Lower bounds from smaller clusters, for a biexciton with hole mass 50 and electron mass 1

Four point charges move in continuous three-dimensional space, with H = Σ pᵢ²/2mᵢ + Σᵢ<ⱼ qᵢqⱼ/rᵢⱼ and ħ = 1. Particles 1 to 4 have charges +1, +1, −1, −1 and masses 50, 50, 1, 1. E is the bottom of the spectrum, at zero total momentum, with identical particles symmetric in space. Labels such as 13 name groups of particles. Bound E by splitting H.

Bounds are rounded outwards (lower ones down, upper ones up). Gaps, and percentages of them, come from the printed numbers.

If H is split into pieces, E is at least the sum of their ground energies. An attraction −g/r with kinetic energy νk²/2, where the momentum k is conjugate to the separation, has the ground energy −g²/(2ν). An isolated pair has ν = 1/mᵢ + 1/mⱼ:
attracting pairs | g | ν | energy alone
13, 14, 23, 24 | 1 | 1.02 | −0.4902

Drop the repulsions (12, 34) and divide each particle's kinetic energy equally among its attractions. Rounded down, the pairs get ν₁₃ = ν₁₄ = ν₂₃ = ν₂₄ = 0.51, so E ≥ −½[4 × 1/0.51] ≥ −3.9216. Tuning the shares was found to gain under 1%.

At zero total momentum p₁ can be eliminated, and any combination Σcₙpₙ with cⱼ − cᵢ = 1 (and c₁ = 0) is conjugate to the separation of i and j. A semidefinite program picks
k₁₃ = 0.13p₂ + p₃ + 0.07p₄, ν₁₃ = 0.577
k₁₄ = 0.13p₂ + 0.07p₃ + p₄, ν₁₄ = 0.577
k₂₃ = −0.13p₂ + 0.87p₃ − 0.06p₄, ν₂₃ = 0.577
k₂₄ = −0.13p₂ − 0.06p₃ + 0.87p₄, ν₂₄ = 0.577
To three decimals, Σνk² is 0.039p₂² + 1.019p₃² + 1.019p₄² + 0.039p₂·p₃ + 0.039p₂·p₄ + 0.041p₃·p₄, and twice the kinetic energy is 0.04p₂² + 1.02p₃² + 1.02p₄² + 0.04p₂·p₃ + 0.04p₂·p₄ + 0.04p₃·p₄. Unrounded, the latter minus the former is positive semidefinite. So E ≥ −½[4 × 1/0.577] ≥ −3.4663.

A triple can also keep part of a repulsion. Each takes a positive part of the kinetic form, which fixes its three ν (rounded here, with their shares of the isolated values; the rest of each is spent in triples that lack that pair). Its energy is at least inf (hφ)/φ for its Hamiltonian h and any φ > 0 (Barta). Here log φ is a polynomial of 255 terms in compactified distances, and Bernstein expansions verify the infimum. With optimized shares:
134 (and likewise 234): potential −0.46/r₁₃ − 0.46/r₁₄ + 0.5/r₃₄, with ν₁₃ = 0.2962 (29%), ν₁₄ = 0.2962 (29%), ν₃₄ = 0.3745 (19%). Its pair 13 alone would have −0.3572, and the triple is above −0.36117.
123 (and likewise 124): potential −0.54/r₁₃ − 0.54/r₂₃ + 0.5/r₁₂, with ν₁₃ = 0.5310 (52%), ν₂₃ = 0.5310 (52%), ν₁₂ < 0.0001. Its pair 13 alone would have −0.2746, and the triple is above −0.35285.
So E ≥ −2 × 0.36117 − 2 × 0.35285 ≥ −1.4281.

Alternatively, keep all six forces. At each distance R of its nuclei, a hydrogen molecule's electrons lie above the clamped curve W(R), which includes 1/R and is bounded below separately. Let −ε(s) be the resulting lower bound on the nuclear motion sk²/2 + W, so that ε(0) = 1.1746. Let 3 and 4 play the molecule's electrons, with an inverse mass of at least a = 1, and keep only the relative motion of 1 and 2, whose inverse masses, rounded down, add up to ν = 0.04. Scaling gives s = ν/a ≥ 0.04, and E ≥ −ε/a = −1.1181/1 ≥ −1.1181.

From above, 200 correlated Gaussians give E ≤ −1.0997, in ball arithmetic. Relative to that energy:
pieces | E ≥ | gap | seconds
pairs, equal shares | −3.9216 | 257% | –
pairs, mixed momenta | −3.4663 | 215% | 0.01
triples | −1.4281 | 30% | 47
one hydrogen molecule | −1.1181 | 1.7% | –
Thus −1.1181 ≤ E ≤ −1.0997, from the row for one hydrogen molecule. Triples close 86% of the gap that pairs leave.

The rest is uncertified. The triples' own trial energies add up to −1.4094, so up to about 5.7% of their gap comes from bounding them, and the rest from the splitting. With the repulsions dropped, the best triples would give about −3.32. In the Gaussian state the repulsion is 0.625 (12) and 0.534 (34), or 49% of the pairs' gap of 2.3666. Each triple's mean in that state exceeds its bound. The last column is the loss, relative to |E|, of the best splitting without that triple and its copies.
triple | mean | excess, over all copies | loss without it
134 (×2) | −0.23414 | 0.25406 | 34%
123 (×2) | −0.31575 | 0.07420 | 98%

The relaxations' optimal ⟨1/r⟩, beside the Gaussian state's:
pairs | coupling | pairs' optimum | triples' optimum | Gaussians
12 | +1 | dropped | 0.53 | 0.625
13, 14, 23, 24 | −1 | 1.73 | 0.89 | 0.840
34 | +1 | dropped | 0.21 | 0.534